The best order of 5 unequal ions on a ring

5 classical particles move on a circle of radius 1: 2 of kind A (charge q = 1), 2 of kind B (charge q = 4) and 1 of kind C (charge q = 6). A pair at chord distance r adds qq′/r. Find the order in the ground state, and enclose its energy E₀.

Bounds, including the cost of other orders, are rounded outwards (lower ones down, upper ones up), and the closest rival's energy down and its slack up. Percentages come from the printed bounds.

Clusters first. Each pair is best off diametrically opposite, which gives AA 1 × 0.5, AB 4 × 2, AC 2 × 3, BB 1 × 8, BC 2 × 12. So E₀ ≥ 46.5. The sum of a triple's three such pair energies has the minimum (certified as below) AAB 5.032 (×2), AAC 7.158 (×1), ABB 13.321 (×2), ABC 18.665 (×4), BBC 36.823 (×1). Each pair lies in 3 triples, and dividing the total by 3 gives E₀ ≥ 51.78. The 5 clusters of 4, divided by 3, give 56.07.

In a fixed cyclic order a pair's angle θ stays between 0 and 2π, and with r = 2 sin(θ/2) its energy has a second derivative of at least (1/8)qq′. Under shifts δ with Σqδ = 0, the pairs' Taylor terms ½ × (1/8)qq′(δ − δ′)² add up to Σqδ², as Σq = 16. So trial angles with net torques G (per radian) bound their whole order by E ≥ E_trial − Σ (1/4)G²/q. Take ABBAC at 0, 62, 152, 214, 287 degrees. For each later particle, a row gives the distance, the pair energy and the torque on that particle, each calculated from the angles.
A₁ | 1.0301, 3.883208, 3.2314 | 1.9406, 2.061227, 0.257 | 1.9126, 0.522846, −0.0799 | 1.1896, 5.043519, −3.408
B₂ | 1.4142, 11.313708, 5.6569 | 1.9406, 2.061227, 0.257 | 1.8478, 12.988706, −2.69
B₃ | 1.0301, 3.883208, 3.2314 | 1.8478, 12.988706, 2.69
A₄ | 1.1896, 5.043519, 3.408
particle | G | slack
A₁ | −0.0005 | 6.3×10⁻⁸
B₂ | 0.0075 | 3.5×10⁻⁶
B₃ | −0.0075 | 3.5×10⁻⁶
A₄ | 0.0005 | 6.3×10⁻⁸
C₅ | 0 | 0
The rows' pair energies sum to 11.5108 + 26.363641 + 16.871914 + 5.043519. The minimum for ABBAC is therefore in [59.78986, 59.78988].

trial for ABBAC | lower | upper | gap/E₀
equal spacing | 56.6 | 60.6 | 6.7%
equilibrium rounded to 5° | 59.63 | 59.82 | 0.32%
equilibrium rounded to 1° | 59.7898683 | 59.7898758 | 1.3×10⁻⁵%
equilibrium rounded to 0.1° | 59.7898683 | 59.7898758 | 1.3×10⁻⁵%
Measured from the final upper bound, the cluster bounds leave 22%, 13% and 6.2%.

The closest rival, ABABC, taken at 0, 62, 122, 183, 287, has the torques 0.0443, −0.1429, 0.0785, −0.0299, 0.05, so it can't go below its energy less its slack, 59.8741 − 0.0035 = 59.8706. Certifying all 4 orders (up to rotation and reflection) at their equilibria, in interval arithmetic, took under 0.01 s.
rank | order | spacings, each to the nearest degree | E, at least
1 | ABBAC | 62, 90, 62, 73, 73 | 59.7898735
2 | ABABC | 62, 60, 61, 104, 73 | 59.8735
3 | AABBC | 36, 59, 90, 105, 70 | 59.998
4 | AABCB | 35, 58, 104, 104, 58 | 60.112
The first equilibrium's energy is at most 59.7898736. So 59.7898735 ≤ E₀ ≤ 59.7898736, and the ground state is ABBAC. Any inequivalent order costs at least 0.083 more, about 0.14% of E₀.